Weighted clusters for the spin-1/2 XXZ model in a field on the bilayer prismatic pentagonal lattice, J = (1, 1, 1, 1, 1), Δ = 3, h = 4

Spins 1/2 sit on the infinite bilayer prismatic pentagonal lattice. Its 2D cell has six sites (A1, A2, B1 to B4), and B3(−1,0) is B3 shifted by (−1,0) cells. Each cell's 13 bonds form five symmetry classes:
class 1, J₁ = 1: B1–B3, B1–B3(−1,0), B2–B4, B2–B4(−1,0) (in a layer, making chains)
class 2, J₂ = 1: A1–B2, A1–B4(0,−1), A2–B1, A2–B3(0,−1) (in a layer, making three-site paths)
class 3, J₃ = 1: A1–A1(1,0), A2–A2(1,0) (in a layer, making chains)
class 4, J₄ = 1: B1–B2, B3–B4 (rungs, making dimers)
class 5, J₅ = 1: A1–A2 (rungs, making dimers)
H = Σ J (SˣᵢSˣⱼ + SʸᵢSʸⱼ + Δ SᶻᵢSᶻⱼ) − h Σ Sᶻᵢ counts each bond once, with Δ = 3, h = 4 and ħ = 1. Bound the ground-state energy per site, e.

Bounds are rounded outwards (lower ones down, upper ones up), and the levels in the term-by-term sum down. Unless stated otherwise, gaps and percentages come from the printed numbers.

Let t₁, t₂, t₃, t₄, t₅ be the means of ⟨SˣSˣ + SʸSʸ⟩ over each class, z₁, z₂, z₃, z₄, z₅ those of ⟨SᶻSᶻ⟩ over each class and m(A), m(B) those of ⟨Sᶻ⟩ over each letter's sites. Then e = (2/3)t₁ + (2/3)t₂ + (1/3)t₃ + (1/3)t₄ + (1/6)t₅ + 2z₁ + 2z₂ + z₃ + z₄ + 0.5 z₅ − (4/3)m(A) − (8/3)m(B). Let each bond take the field 0.8 |J| from an A site and |J| from a B site. One bond splits by its total Sᶻ, with levels −1.25, −0.25, −0.25, 1.75 in classes 1 and 4; −0.75 ± √0.26, −0.15, 1.65 in class 2; −1.25, −0.25, −0.05, 1.55 in classes 3 and 5. Term by term, e ≥ −(3/2) × 1.25 − (2/3) × 1.26 = −2.7150.

Any state bounds e from above. These repeat a unit along the given cell vectors, perhaps with commuting or disjoint gates on top, so that interval arithmetic can evaluate them on the infinite lattice.
optimized unit | repeated by | e ≤
24 unentangled spins | (2,0) (1,−2) | −1.3333
24 spins with 52 commuting gates exp(−iθSᶻSᶻ), one a bond, in local axes | (2,0) (1,−2) | −1.4133
one 16-site and one 8-site cluster | (3,−1) (1,1) | −1.4120
one 16-site and one 8-site cluster joined by five 4-site gates | (3,−1) (1,1) | −1.4289

For Anderson's cluster bound, spread one cell's total couplings, 4 for t₁, 4 for t₂, 2 for t₃, 2 for t₄, 1 for t₅, 12 for z₁, 12 for z₂, 6 for z₃, 6 for z₄, 3 for z₅, −8 for m(A) and −16 for m(B), over the matching terms in a cluster, to make an operator W. Averaged over its symmetry copies, ⟨W⟩ = 6e in the ground state, so e ≥ λ/6 for its lowest eigenvalue λ. The weights can be tuned, and other terms added with weights that cancel over equivalent places, since neither changes that average. These are four of 28 clusters tried with tuned weights, each the best trade-off of bound and simplicity in its size range, except III, picked as a weaker contrast:
I, B1 with its four neighbours and five further sites: B1, B2, A2, A1, B3, B3(−1,0), B1(1,0), B1(−1,0), A2(1,0), A2(−1,0)
II, B1 with its four neighbours and seven further sites: B1, B2, A2, A1, B3, B3(−1,0), B1(1,0), B1(−1,0), A2(1,0), A2(−1,0), A2(0,1), A2(−1,1)
III, A1 with its five neighbours and six further sites: A1, A2, B2, B4(0,−1), A1(1,0), A1(−1,0), B1, B3(0,−1), B4, B2(0,−1), B4(−1,0), B2(1,−1)
IV, B1 with its four neighbours and nine further sites: B1, B2, A2, A1, B3, B3(−1,0), B4, B4(−1,0), B1(1,0), B1(−1,0), A2(1,0), A2(−1,0), A2(0,1), A2(−1,1)

The table has certified lower bounds on e, with the number of free weights in brackets. The gap is from a row's best bound to the best trial state's energy, relative to that energy's magnitude, 1.4289.
cluster | sites | bonds by class | equal weights | tuned weights | added pair terms | added three-site terms | gap | seconds
I | 10 | 4+4+2+1+1 | −1.8592 | −1.5988 (11) | −1.5566 (21) | −1.5494 (62) | 8.4% | 5
II | 12 | 4+6+3+1+1 | −1.8076 | −1.5755 (16) | −1.5350 (38) | −1.5215 (174)* | 6.5% | 52
III | 12 | 4+4+2+2+1 | −2.2295 | −1.7131 (6) | −1.5502 (12) | −1.5471 (38) | 8.3% | 10
IV | 14 | 6+6+3+3+1 | −2.0045 | −1.5574 (21) | −1.5154 (61) | not run | 6.1% | 45
A * marks a search that stopped early. On IV, tuned weights close 78% of the gap from −2.0045 and added pair terms 7.3%.

Number the sites of III from 1 to 12. Each row's terms share its weight evenly.
for | terms | equal weight | mean in a ground state of that W | tuned weight
t₁ | 3–9, 3–11, 4–10, 4–12 | 4 | −0.107 | 4
t₂ | 1–3, 1–4 | 2 | −0.113 | 3.21
t₂ | 2–7, 2–8 | 2 | −0.115 | 0.79
t₃ | 1–5, 1–6 | 2 | −0.010 | 2
t₄ | 3–7, 4–8 | 2 | −0.095 | 2
t₅ | 1–2 | 1 | −0.184 | 1
z₁ | 3–9, 3–11, 4–10, 4–12 | 12 | −0.231 | 12
z₂ | 1–3, 1–4 | 6 | −0.211 | 11.72
z₂ | 2–7, 2–8 | 6 | −0.220 | 0.28
z₃ | 1–5, 1–6 | 6 | 0.214 | 6
z₄ | 3–7, 4–8 | 6 | −0.226 | 6
z₅ | 1–2 | 3 | −0.225 | 3
m(A) | 1 | −2 | 0.429 | −3.91
m(A) | 2 | −2 | −0.426 | −1.51
m(A) | 5, 6 | −4 | 0.499 | −2.58
m(B) | 3, 4 | −4 | −0.449 | −8.02
m(B) | 7, 8 | −4 | 0.474 | −2.83
m(B) | 9, 10, 11, 12 | −8 | 0.488 | −5.15
Equal weights let m(B) be −0.449 on site 3 but 0.488 on the equivalent site 9. Tuning gives these two terms the weights −4.0 and −1.3, and both means become 0.015 in a mixture of the tuned W's lowest states. For total Sᶻ = −3, −2, −1, 0, 1, W's lowest levels are −5.2005, −7.6428, −10.2803, −10.2065, −10.2767, and no other sector goes below the least of them. With these rounded weights, interval Cholesky factorization proves W ≥ −10.2803, so e ≥ −1.7134. The table's −1.7131 comes from a separate certificate, with the weights tuned to seven decimals.

That optimum still tells apart operators that the lattice makes equivalent. Added terms equalize the sets (a) and (b) in turn, each the best of up to four tried, using two of the six further free weights.
set | added terms | mean just before its turn | weight
(a) | Sᶻ₁Sᶻ₉, Sᶻ₁Sᶻ₁₀, Sᶻ₁Sᶻ₁₁, Sᶻ₁Sᶻ₁₂ | 0.225 | 2.58
(a) | Sᶻ₅Sᶻ₉, Sᶻ₅Sᶻ₁₂, Sᶻ₆Sᶻ₁₀, Sᶻ₆Sᶻ₁₁ | −0.222 | −2.58
(b) | SˣSˣ + SʸSʸ on 1–9, 1–10, 1–11, 1–12 | 0.045 | 0.86
(b) | SˣSˣ + SʸSʸ on 5–9, 5–12, 6–10, 6–11 | −0.031 | −0.86
The 18 earlier weights are now 4, 3.62, 0.38, 2, 2, 1, 12, 11.78, 0.22, 6, 6, 3, −5.72, −1.08, −1.2, −9.91, −2.75, −3.34. With this rounding, W ≥ −9.3081, so e ≥ −1.5514, a gain of 0.162. With unrounded weights, the two steps bring 97% and 3% of the gain. The table's −1.5502 comes from a separate certificate, with all twelve free weights tuned to seven decimals.

The best lower bound is the table's entry for IV with added pair terms, whose certificate isn't printed. So −1.5154 ≤ e ≤ −1.4289, which is 0.0956 to 0.1821 below the unentangled state's −1.3333.
uncertified mean | optimum of cluster IV | best trial state | difference × coefficient in e
t₁ | −0.1238 | −0.1476 | −0.0159
t₂ | −0.1721 | −0.0621 | 0.0733
t₃ | −0.1226 | −0.0550 | 0.0225
t₄ | −0.0943 | −0.0583 | 0.0120
t₅ | −0.1050 | −0.0579 | 0.0079
z₁ | −0.0971 | −0.0028 | 0.1886
z₂ | −0.1168 | −0.1133 | 0.0070
z₃ | −0.1279 | −0.2281 | −0.1002
z₄ | −0.0976 | −0.0005 | 0.0971
z₅ | −0.1278 | −0.2285 | −0.0504
m(A) | 0.1033 | 0.0130 | 0.1204
m(B) | 0.1399 | 0.2435 | −0.2763
The last column adds up to 0.0860, which differs from cluster IV's gap of 0.0865 owing to rounding.

Retuning cluster II, without added terms, at other values of h gives these bounds, beside some of its uncertified means:
h | e ≥ | m(A) | m(B)
1 | −1.3491 | 0.02 | 0.03
2 | −1.3943 | 0.07 | 0.06
3 | −1.4713 | 0.07 | 0.10
5 | −1.6990 | 0.06 | 0.17
6 | −1.8546 | 0.11 | 0.24
8 | −2.4784 | 0.26 | 0.49
Used as a trial state at another h, the original ground state has energy e + (−(1/3)m(A) − (2/3)m(B))(h − 4), which can't be below that row's bound. Since e ≤ −1.4289, h = 6 gives (1/3)m(A) + (2/3)m(B) ≤ (−1.8546 + 1.4289)/(−2) ≤ 0.213 and h = 1 gives (1/3)m(A) + (2/3)m(B) ≥ (−1.3491 + 1.4289)/3 ≥ 0.026.